The fourth gap of the optical superlattice −0.6 cos 2x + 0.5 cos 4x

An atom on the infinite line has H = −d²/dx² + V with V = −0.6 cos 2x + 0.5 cos 4x, of period π, in recoil units. Bound the gap between bands 4 and 5.

Bounds are rounded outwards (lower ones down, upper ones up). Percentages, and bounds on the gap for this V, come from the printed numbers.

V is even, so by Floquet theory gap n lies between the levels aₙ and bₙ that grow out of cos nx and sin nx. Here they are a₄ and b₄, of period π. Subdividing the period proves V ≥ v = −0.591, against −1.1 from the amplitudes alone.

a₄ is the third level among 1, cos 2x, cos 4x, …, where
V × 1 = −0.6 cos 2x + 0.5 cos 4x
V cos 2x = −0.3 + 0.25 cos 2x − 0.3 cos 4x + 0.25 cos 6x
V cos 4x = 0.25 − 0.3 cos 2x − 0.3 cos 6x + 0.25 cos 8x
V cos 6x = 0.25 cos 2x − 0.3 cos 4x − 0.3 cos 8x + 0.25 cos 10x
Twice the mean of f(H − E)g, for f and g up to cos 6x, is the matrix

  [−2E, −0.6, 0.5, 0]
  [−0.6, 4.25 − E, −0.3, 0.25]
  [0.5, −0.3, 16 − E, −0.3]
  [0, 0.25, −0.3, 36 − E]

At E = 16.0113 its pivots in Gaussian elimination (exact in sign) are −32.0, −11.8, 0.00465 and −0.209. As three are negative, min–max gives a₄ < 16.0113. On the omitted waves H − E ≥ q² + v − E, where q ≥ 8 is the wave number. So the Schur complement is at least the matrix minus Σ uuᵀ/(q² + v − E), with u each wave's column of couplings. For the lower bound take E = 16.0099:

omitted | u | denominator
cos 8x | (0, 0, 0.25, −0.3) | 64 − 0.591 − 16.0099 = 47.3991
cos 10x | (0, 0, 0, 0.25) | 100 − 0.591 − 16.0099 = 83.3991

The entries that change are
(3, 3): −0.0099 − 0.0625/47.3991 ≈ −0.0112186
(3, 4): −0.3 + 0.075/47.3991 ≈ −0.2984177
(4, 4): 19.9901 − 0.09/47.3991 − 0.0625/83.3991 ≈ 19.9874518

The pivots become −32.0, −11.7, 0.00474 and 0.348. As only two are negative, a₄ ≥ 16.0099.

b₄ is the second level among sin 2x, sin 4x, sin 6x, …, where
V sin 2x = −0.25 sin 2x − 0.3 sin 4x + 0.25 sin 6x
V sin 4x = −0.3 sin 2x − 0.3 sin 6x + 0.25 sin 8x
V sin 6x = 0.25 sin 2x − 0.3 sin 4x − 0.3 sin 8x + 0.25 sin 10x
V sin 8x = 0.25 sin 4x − 0.3 sin 6x − 0.3 sin 10x + 0.25 sin 12x
Up to sin 8x the matrix is

  [3.75 − E, −0.3, 0.25, 0]
  [−0.3, 16 − E, −0.3, 0.25]
  [0.25, −0.3, 36 − E, −0.3]
  [0, 0.25, −0.3, 64 − E]

At E = 16.0015 its pivots are −12.3, 0.00585, 3.97 and −3.86. As two are negative, b₄ < 16.0015. For the lower bound take E = 16.0014:

omitted | u | denominator
sin 10x | (0, 0, 0.25, −0.3) | 100 − 0.591 − 16.0014 = 83.4076
sin 12x | (0, 0, 0, 0.25) | 144 − 0.591 − 16.0014 = 127.4076

The entries that change are
(3, 3): 19.9986 − 0.0625/83.4076 ≈ 19.99785
(3, 4): −0.3 + 0.075/83.4076 ≈ −0.29910
(4, 4): 47.9986 − 0.09/83.4076 − 0.0625/127.4076 ≈ 47.99703

The pivots become −12.3, 0.00595, 4.24 and 0.237. As only one is negative, b₄ ≥ 16.0014.

So 0.0084 ≤ a₄ − b₄ ≤ 0.0099. With other numbers of waves in each sector:

waves | b₄ | a₄ | uncertainty/gap | time
3 | [16.0013, 16.0027] | [16.0097, 16.0160] | 90% | 3 ms
4 | [16.00140622, 16.00140659] | [16.0099, 16.0113] | 16% | 3 ms
5 | [16.00140622, 16.00140625] | [16.00999785, 16.00999821] | 0.0045% | 2 ms
6 | [16.00140622, 16.00140623] | [16.00999785, 16.00999787] | 0.00035% | 3 ms

The gap therefore lies in [0.00859162, 0.00859165].

Perturbatively, a₄ − b₄ is about twice the amplitude for scattering from wave number −4 to 4. Keeping only forward steps:
−4 → −2 → 0 → 2 → 4: (−0.3)×(−0.3)×(−0.3)×(−0.3)/(12×16×12) ≈ 3.516×10⁻⁶
−4 → −2 → 0 → 4: (−0.3)×(−0.3)×0.25/(12×16) ≈ 0.0001172
−4 → −2 → 2 → 4: (−0.3)×0.25×(−0.3)/(12×12) ≈ 0.0001563
−4 → 0 → 2 → 4: 0.25×(−0.3)×(−0.3)/(16×12) ≈ 0.0001172
−4 → 0 → 4: 0.25×0.25/16 ≈ 0.003906
Twice their sum is about 0.00860, which is 1.00 times the true value.

Changing one amplitude:

amplitude of cos 4x | a₄ − b₄
−0.5 | [0.00703, 0.00704]
0 | [0.000007, 0.000008]
0.25 | [0.00234, 0.00235]
0.5 | [0.00859, 0.00860]
1 | [0.0327, 0.0328]
1.5 | [0.0723, 0.0724]